Casimir inequalities for the spin-5/2 Heisenberg period-three chain

Each cell n ∈ ℤ has spins aₙ, bₙ and cₙ of length 5/2 (ħ = 1), and

H = Σₙ [2 aₙ·bₙ + 3 bₙ·cₙ + 4 cₙ·aₙ₊₁].

Bound the ground-state energy per cell, e, in exact rationals by adding angular momenta.

Bounds and percentage ranges are rounded outwards (lower ends down, upper ends up), but a fraction's decimal after ≈ is rounded to the nearest. The gap and percentages come from the printed bounds.

Averaged over n, let x = ⟨aₙ·bₙ⟩, y = ⟨bₙ·cₙ⟩ and z = ⟨cₙ·aₙ₊₁⟩, so that e = 2x + 3y + 4z. A block here is two groups of spins, with one coupling inside each and one between them. The pairs in a group of total length A add up to [A(A + 1) − Σs(s + 1)]/2, and groups of lengths A ≥ B have a scalar product in [−B(A + 1), AB]. A block's lowest level is a linear inequality on the means, and a linear program combines these.

Single bonds give x ≥ −35/4, y ≥ −35/4 and z ≥ −35/4, so e ≥ −35/2 − 105/4 − 35 = −315/4 = −78.75.

Blocks of three spins:
- b₁·(a₁ + c₁) ≥ −5/2×(5 + 1), so x + y ≥ −15 (the last optimum had −35/2).
- a₂·(c₁ + b₂) ≥ −5/2×(5 + 1), so x + z ≥ −15 (was −35/2).
- c₁·(b₁ + a₂) ≥ −5/2×(5 + 1), so y + z ≥ −15 (was −35/2).
Then e = (1/2)(x + y) + (3/2)(x + z) + (5/2)(y + z) ≥ −15/2 − 45/2 − 75/2 = −135/2 = −67.5. An optimal point is x = −15/2, y = −15/2, z = −15/2. Such blocks of four, five or six gain nothing in x, y and z alone.

All two-group blocks of up to six among seven consecutive spins (ordered a₁, b₁, c₁, a₂, …), with 18 unknowns, stay at −135/2.

From above, take products of blocks in which two groups at full length are coupled to their least total spin. The projection theorem gives the moments, and a bond between blocks has their product. Periods of 1, 2 and 3 cells were searched.
- Single spins, repeated every two cells: point a₁, c₁, b₂ up and b₁, a₂, c₂ down. Then x = −25/4, y = −25/4 and z = −25/4, so e ≤ −225/4 = −56.25.
- Pairs: nothing lower was found.
- Up to five spins, repeated every two cells: couple b₁ + a₂ (spin 5) with c₁ to total spin 5/2, pointing down, so that, for example, ⟨b₁·c₁⟩ = −15/2, ⟨bᶻ₁⟩ = −15/7 and ⟨cᶻ₁⟩ = 25/14; likewise b₂ + a₃ with c₂, pointing up. Then x = −225/49, y = −15/2 and z = −15/2, so e ≤ −6045/98 ≈ −61.6837.

Numerically, locally translation-invariant density matrices on 5 spins certify e ≥ −66.152 (6 s for the best cluster tried), and a matrix-product state of bond dimension 32 certifies e ≤ −65.067 (2 s). The gap between the rational bounds −135/2 and −6045/98 is 5.82, about 8.9% of |e| ≈ 65.067. By the numerical bounds, the rational lower bound's own error is 23 to 42% of that gap.

The matrix-product state has x = −6.7944, y = −7.1658 and z = −7.4953 (uncertified). Its excess over −135/2, which includes its own error, is the sum of each inequality's slack times its multiplier:

inequality | slack | multiplier | product
x + y ≥ −15 | 1.0398 | 1/2 | 0.5199
x + z ≥ −15 | 0.7103 | 3/2 | 1.0655
y + z ≥ −15 | 0.3389 | 5/2 | 0.8473

These products, from the rounded means, add up to 2.4327.

With coupling J on the z bonds, e = 2x + 3y + Jz. The inequalities above give:

J | optimal x, y, z | e ≥
0 to 1 | −25/4, −35/4, −25/4 | −155/4 − (25/4)J
1 to 5 | −15/2, −15/2, −15/2 | −75/2 − (15/2)J
5 to 12 | −25/4, −25/4, −35/4 | −125/4 − (35/4)J